The spin of three strongly repelling electrons on a sawtooth ring of 5 triangles

The 10 sites have one orbital each, and the 15 bonds are 1–2–3–4–5, 1–5, 1–6, 1–7, 2–6, 2–8, 3–8, 3–9, 4–9, 4–10, 5–7 and 5–10. The Hamiltonian is H = −t Σ hᵢⱼ + U Σ nᵢ↑nᵢ↓, where hᵢⱼ = Σσ (c†ᵢσ cⱼσ + h.c.) hops along a bond. Here t = −1, so energies are in units of |t|.

This finite Hubbard model holds three electrons, and E(S) is its lowest energy with total spin S. Which spin does the ground state have at large U, and from which U on can that be proved?

Each U that suffices for the proof is rounded up (after a tiny safety margin that can shift even round values), and any U up to which a trial state wins is rounded down. Ratios come from the printed numbers.

The one-electron levels are −1.82709 (twice), −1.33826 (twice), −1.23607, 0.20906 (twice), 1.95630 (twice) and 3.23607. The fully polarized state fills the lowest three, for an energy of −4.9924 at any U. Let T be the hopping, P project on states with no doubly occupied site, and Q = 1 − P. At U = ∞ only PTP is left.

S | multiplets in P | in Q | lowest of T | lowest of PTP
1/2 | 240 | 90 | −5.4813 | −4.7984
3/2 | 120 | 0 | −4.9924 | −4.9924

The quartet wins at U = ∞, and since that state feels no repulsion, its energy E* ≈ −4.9924 is an upper bound at every U. For another spin, let γ be the height of PTP above E*, and κ the depth of T below E*, so that Q(H − E*)Q ≥ U − κ. With B = QTP, the Schur complement shows that this spin lies above E* once U > κ + ‖B(PTP − E*)⁻¹B†‖, and more crudely once U > κ + ‖B‖²/γ. For S = 1/2 the crude value is about 0.4889 + 14.335/0.1940. Keeping all of QHQ gives the exact U at which the spin passes E*. Each value is rounded up and verified (0.1 s in all), and covers every larger U.

S | κ | γ | ‖B‖² | U that suffices: crude | with the resolvent | with all of QHQ
1/2 | 0.4889 | 0.1940 | 14.335 | 74.4 | 7.29 | 3.58

So the ground state is a quartet for every U ≥ 3.58. The crude test asks for 21 times that, and the resolvent for 2.0 times. A trial state with S = 1/2 beats E* at U = 3.57 and below. Uncertified values of E(S) − E*, for the spins that depend on U, are:

U | S = 1/2
0.5 | −0.346
1 | −0.239
2 | −0.104
5 | 0.047
10 | 0.115

Other electron numbers N < 10 go the same way, where no spin has over 2600 multiplets.

N | E* | other S | κ | γ | ‖B‖² | U with the resolvent | with all of QHQ
2 | −3.6542 (S = 1) | 0 | 0.0000 | 0.2748 | 13.66 | 3.66 | 0.01
4 | −6.3307 (S = 2) | 0 | 0.9777 | 0.3105 | 24.96 | 6.06 | 2.28
4 | the same | 1 | 0.4888 | 0.2822 | 15.46 | 5.72 | 2.18